Two protons and seven neutrons in the 0f7/2 shell with J = 0 and J = 1 pairing: bounds on the lowest I = 7/2, T = 5/2 level

Two protons and seven neutrons occupy one j = 7/2 orbit, a finite basis of 16 states, as in the simplest model of ⁴⁹Ti on a ⁴⁰Ca core. In MeV,
H = −n₀ − 0.25 n₁,
where n_J counts the pairs of angular momentum J = 0, …, 7 (isospin 1 for even J, 0 for odd). Bound E, the lowest of the three levels with total spin I = 7/2 and isospin T = 5/2.

Bounds are rounded outwards (lower ones down, upper ones up). Gaps and percentages come from the printed numbers.

⟨H⟩ depends only on the mean n_J ≥ 0, so minimizing it under any conditions that every state obeys bounds E from below. There are 9·8/2 = 36 pairs, so E ≥ 36·(−1) = −36. Written as a sum over pairs, T² fixes Y = n₀ + n₂ + n₄ + n₆ at T(T + 1)/2 + 3·9·7/8 = 28. Likewise I² fixes X = 2 n₁ + 6 n₂ + 12 n₃ + 20 n₄ + 30 n₅ + 42 n₆ + 56 n₇ at I(I + 1) + 9·7·j(j + 1) = 63/4 + 3969/4 = 1008. These sum rules give −14.667, at n₀ = 44/3, n₆ = 40/3 and n₇ = 8.

The square of the rank-k multipole operator (k = 2, …, 7) can't be negative. Recoupled into pairs, it is G_k = 9 + 2 Σ R_k(J) n_J ≥ 0, with R_k(J) = −8(−1)^J{7/2 7/2 J; 7/2 7/2 k} (a 6j symbol). The isovector one (k ≥ 1) is G′_k = 27 + 2 (Σ_(J even) − 3 Σ_(J odd)) R_k(J) n_J ≥ 0. The seven holes form pairs too. In a channel of w = 2J + 1 (singlet) or 3(2J + 1) (triplet) states, reordering the operators counts h_J = n_J + w(1 − 2·9/16) ≥ 0 of them, so n₀ ≥ 3/8, n₁ ≥ 3/8, n₂ ≥ 15/8, n₃ ≥ 7/8, n₄ ≥ 27/8, n₅ ≥ 11/8, n₆ ≥ 39/8 and n₇ ≥ 15/8. The SO(5) quasi-spin Casimir gives n₀ = [(9 − v)(13 − v)/4 + t(t + 1) − 35/4]/8 at seniority v and reduced isospin t. State counting allows (v, t) = (1, 1/2) and (3, 1/2), with n₀ = 2 and 7/8, so 7/8 ≤ n₀ ≤ 2.

Of these 23 inequalities the minimum violates 13. Each step imposes the violated one that raises the bound most. Only the closest runners-up are named, and bounds come from the unrounded minima.
1. Imposing n₀ ≤ 2 gives E ≥ −4.000, at n₀ = 2, n₁ = 8, n₄ = 50/11 and n₆ = 236/11. In its place, G₅ (which was −23) would give −7.507, G₃ (which was −31) would give −8.007 and G₇ (which was −20) would give −9.541.
2. G₃ = 9 − (462 n₀ + 286 n₁ + 22 n₂ − 186 n₃ − 202 n₄ + 6 n₅ + 238 n₆ − 98 n₇)/231 is −23.0 there. Imposing G₃ ≥ 0 gives E ≥ −3.092, at n₀ = 2, n₁ ≈ 4.37, n₄ ≈ 13.47, n₆ ≈ 12.53 and n₇ ≈ 3.63. In its place, G′₇ (which was −15) would give −3.143, G′₂ (which was −25) would give −3.439 and n₇ ≥ 15/8 would give −3.532.
3. G₅ = 9 − (6006 n₀ + 286 n₁ − 3146 n₂ + 78 n₃ + 2678 n₄ − 2178 n₅ + 742 n₆ − 98 n₇)/3003 is −10.4 there. Imposing G₅ ≥ 0 gives E ≥ −2.608, at n₀ = 2, n₁ ≈ 2.43, n₂ ≈ 5.63, n₄ ≈ 9.01, n₆ = 727/64 and n₇ ≈ 5.57. In its place, G′₂ (which was −18) would give −2.815.
4. Imposing n₃ ≥ 7/8 gives E ≥ −2.507, at n₀ = 2, n₁ ≈ 2.027, n₂ ≈ 5.417, n₃ = 7/8, n₄ ≈ 8.592, n₆ ≈ 11.991 and n₇ ≈ 5.098. In its place, n₅ ≥ 11/8 would give −2.514.
5. Imposing n₅ ≥ 11/8 gives E ≥ −2.414, at n₀ = 2, n₁ ≈ 1.655, n₂ ≈ 4.796, n₃ = 7/8, n₄ ≈ 8.897, n₅ = 11/8, n₆ ≈ 12.307 and n₇ ≈ 4.095. In its place, G′₂ (which was −2.0) would give −2.483.
Now all 23 hold. The linear program's multipliers give a certificate, in which no term after the first is negative in this sector. Using Σ n_J = 36,
H = −7415/3072 + (143/192) (2 − n₀) + (77/1536) G₃ + (143/3072) G₅ + (11/96) h₃ + (13/192) h₅ + (49/384) (Y − 28) + (1/336) (X − 1008) ≥ −7415/3072.
Leaving out one group at a time, the linear program falls to −2.944 without the odd-rank G_k, to −2.798 without seniority and to −2.552 without the hole pairs, and can spare the G′_k or the even-rank G_k.

Trial states in this sector bound E from above. The one of seniority 1, with n_J ≈ 2.00, 0.67, 4.81, 1.56, 8.67, 2.44, 12.52, 3.33, gives E ≤ −2.166. One of greatest G₂, with n_J ≈ 1.66, 0.76, 5.41, 1.70, 8.46, 1.91, 12.48, 3.63, gives E ≤ −1.851. The best I = 7/2, T = 5/2 vector in 16 determinants (7 ms), with n_J ≈ 2.00, 0.69, 4.83, 1.52, 8.68, 2.42, 12.49, 3.37, gives E ≤ −2.169. The best vector's excess of 0.245 MeV over −2.414 comes from the certificate's terms (multiplier times value in the unrounded state), led by (11/96)·0.641 for h₃ (30%), (13/192)·1.05 for h₅ (29%), (77/1536)·1.00 for G₃ (20%) and (143/3072)·1.01 for G₅ (19%). The other 2% is rounding and smaller terms.

For O of the form a†a†a† (T1) or a†a†a (T2), the three-body terms of O†O + OO† ≥ 0 cancel, which leaves 37 matrix conditions on the n_J, of size ≤ 8. Step 5 violates 14, above all T2 at rank 3/2 and isospin 1/2. That one implies −56 n₀ − 103 n₁ + 94 n₂ + 54 n₃ − 13 n₄ + 130 n₅ − 26 n₆ − 28 n₇ ≥ 0, where step 5 has −156, and this cut alone gives −2.331. With all 37, a minimum (uncertified) has n_J ≈ 2.00, 1.13, 5.12, 0.94, 8.75, 2.03, 12.13, 3.90.
conditions | E ≥ | gap | time
sum rules | −14.667 | 1247% | <1 ms
linear program | −2.414 | 24% | 1 ms
+ T1 | −2.393 | 22% | 20 ms
+ T2 | −2.283 | 11% | 40 ms
Gaps to the upper bound are shares of the 1.002 MeV of binding below −1.167, the mean energy of all T = 5/2 states. So −2.283 ≤ E ≤ −2.169 MeV, with the lower bound from the T2 row, whose own certificate isn't printed.

Nearby spins have these numbers of levels, two lower bounds and upper bound.
I | levels | linear program | + T1, T2 | E ≤
1/2 | 1 | −1.61 | −1.36 | −1.13
3/2 | 2 | −1.90 | −1.68 | −1.35
5/2 | 3 | −1.88 | −1.67 | −1.37
7/2 | 3 | −2.42 | −2.29 | −2.16
9/2 | 3 | −1.83 | −1.62 | −1.39
11/2 | 3 | −1.80 | −1.59 | −1.42
13/2 | 2 | −1.48 | −1.23 | −1.12
15/2 | 2 | −1.72 | −1.51 | −1.47
The lowest T = 5/2 level lies at or below −2.16. Run on all 10 possible spins, listed or not, the linear program proves that it has I = 7/2, the least bound among the rest being −1.90 at I = 3/2.